Two biased qubits with ZZ coupling, and one mode with transverse coupling

With Pauli matrices X, Y, Z and an untruncated oscillator a, in units of a's quantum,
H = 0.25(X₁ + X₂) + 0.5(Z₁ + Z₂) + 0.25Z₁Z₂ + a†a + 0.8(X₁ − X₂)(a + a†).
Bound the ground energy E from below, by sums of squares and by constraints on the ground state's moments.

Bounds are rounded outwards (lower ones down, upper ones up). Gaps and percentages come from the printed numbers, unless stated otherwise.

H is real and commutes with the relabelling (2 → 1, 1 → 2, a → −a). A Ritz state with up to 20 quanta gives E ≤ −2.66520112, which is S ≈ 1.72 below the uncoupled level at −0.946. Dropping the square A†A with A = 0.8(X₁ − X₂) + a leaves −1.28 + 0.25(X₁ + X₂) + 0.5(Z₁ + Z₂) + 1.28X₁X₂ + 0.25Z₁Z₂, so E ≥ −2.8100, a gap of 0.084 S.

Any other squares A†A may be dropped too, if what remains acts on the qubits alone. Letting A combine a, a† and qubit operators of the same symmetry gives −2.6827, closing 88% of that gap. Further terms in A, the best pair first, with the runners-up in brackets:
Y₁Y₂a and Y₁Y₂a†: −2.6724, 95% closed (in their place, the pair with Z₁Z₂a would reach about −2.6728 and that with X₁X₂a −2.6823).
X₁X₂a and X₁X₂a†: −2.6687, 98% closed (in their place, the pair with Z₁Z₂a would reach about −2.6687 and that with (X₁Z₂a + Z₁X₂a) −2.6720).
(i(X₁Y₂a + Y₁X₂a)) and (i(X₁Y₂a† + Y₁X₂a†)): −2.6677, 98% closed (in their place, the pair with (Z₁a + Z₂a) would reach about −2.6677 and that with (X₁a + X₂a) −2.6685).

Pruned and rounded, such a certificate is H = R + Σ Qᵢⱼvᵢ†vⱼ, with Q positive semidefinite and given by its lower triangle:
v = (X₁ − X₂, i(Y₁ − Y₂), X₁Z₂ − Z₁X₂, i(Y₁Z₂ − Z₁Y₂), a, a†),
Q = [0.647; −0.114, 0.175; 0.031, −0.166, 0.169; −0.034, 0.052, −0.049, 0.016; 0.778, −0.052, −0.051, −0.016, 0.983; 0.022, −0.052, 0.051, −0.016, 0, 0.017].
Expanding reproduces H's terms with oscillators, here up to adjoints and relabelling:
X₁a: 0.778 + 0.022 = 0.8
a†a: 0.983 + 0.017 = 1
iY₁a: 0.052 − 0.052 = 0
X₁Z₂a: −0.051 + 0.051 = 0
iY₁Z₂a: 0.016 − 0.016 = 0
What remains is R = −2.031 + 0.25(X₁ + X₂) + 0.008(Z₁ + Z₂) + 0.662X₁X₂ + 0.552Y₁Y₂ − 0.55Z₁Z₂, whose lowest eigenvalue gives E ≥ −2.695. This short version closes 79% of the first gap.

Allowing every A that is linear in the oscillator is the same as minimizing ⟨H⟩ over moments of degree 2 with all ⟨A†A⟩ ≥ 0, and gives −2.6677. An eigenstate also has ⟨[H, O]⟩ = 0, which that optimum violates. Of the most violated cases, these four gain most, with shares from unrounded bounds:
[H, X₁a] = −0.8 + 0.8X₁X₂ − X₁a + iY₁a + 0.5iY₁Z₂a has the mean 0.015. Imposed alone, it closes 7.8% of what is left.
[H, X₁X₂a²] = 1.6(X₁a − X₂a) − 2X₁X₂a² + i(X₁Y₂a² + Y₁X₂a²) has the mean −0.043. Imposed alone, it closes 3.4% of what is left.
[H, iY₁Z₂a] = −0.8(Y₁Y₂ + Z₁Z₂) + 0.5X₁a + X₁Z₂a + 0.5(Y₁Y₂a − Z₁Z₂a) − iY₁Z₂a − 1.6(Y₁Y₂a² + Y₁Y₂a†a + Z₁Z₂a² + Z₁Z₂a†a) has the mean 0.015. Imposed alone, it closes under 1% of what is left.
[H, X₁a²] = −1.6a + 1.6X₁X₂a − 2X₁a² + iY₁a² + 0.5iY₁Z₂a² has the mean 9.6e-4. Imposed alone, it closes under 1% of what is left.
A ground state has ⟨O†[H, O]⟩ ≥ 0 as well, since O cannot lower its energy. One case limits the fourth moment:
O = a²: ⟨1.6(X₁a†²a − X₂a†²a) + 2a†²a²⟩ ≤ 0.

In the table O runs over the products whose commutator fits the degree, and ⟨Oᵢ†[H, Oⱼ]⟩ is a positive matrix.
constraints | moments | lower bound | gap/S | time
degree 2: squares | 29 | −2.6677 | 0.0015 | 8 ms
and [H, O] | 29 | −2.66589 | 4.0e-4 | 10 ms
and O†[H, O] | 29 | −2.66556 | 2.1e-4 | 30 ms
degree 4: squares alone | 68 | −2.6677 | 0.0015 | 40 ms
and O†[H, O] for O = a² | 68 | −2.66538 | 1.0e-4 | 20 ms
and [H, O] | 68 | −2.665240 | 2.3e-5 | 30 ms
and O†[H, O] | 68 | −2.66520126* | 8.1e-8 | 0.2 s
*Proved, but the solver was too inaccurate to tell whether these constraints give more.
Squares of degree 4 alone gain nothing, as their quartic terms cannot cancel. The solver's residuals are bounded with the ground state's ‖aᵏψ‖ ≤ 1.6ᵏ, which follows from taking those powers for O. Maximizing ⟨H⟩ under the last row's constraints gives E ≤ −2.6641 with no trial state.

With ⟨H⟩ held below the Ritz bound, the sixth row encloses these moments of the equal mixture of ground states:
moment | first row's optimum (uncertified) | proved
⟨X₁⟩ | −0.008 | [−0.0073, −0.0070]
⟨Z₁⟩ | −0.195 | [−0.2018, −0.2008]
⟨Z₁Z₂⟩ | −0.020 | [0.001, 0.004]
⟨X₁a⟩ | −1.531 | [−1.5303, −1.5295]
⟨a²⟩ | 2.450 | [2.447, 2.449]
⟨a†a⟩ | 2.436 | [2.434, 2.436]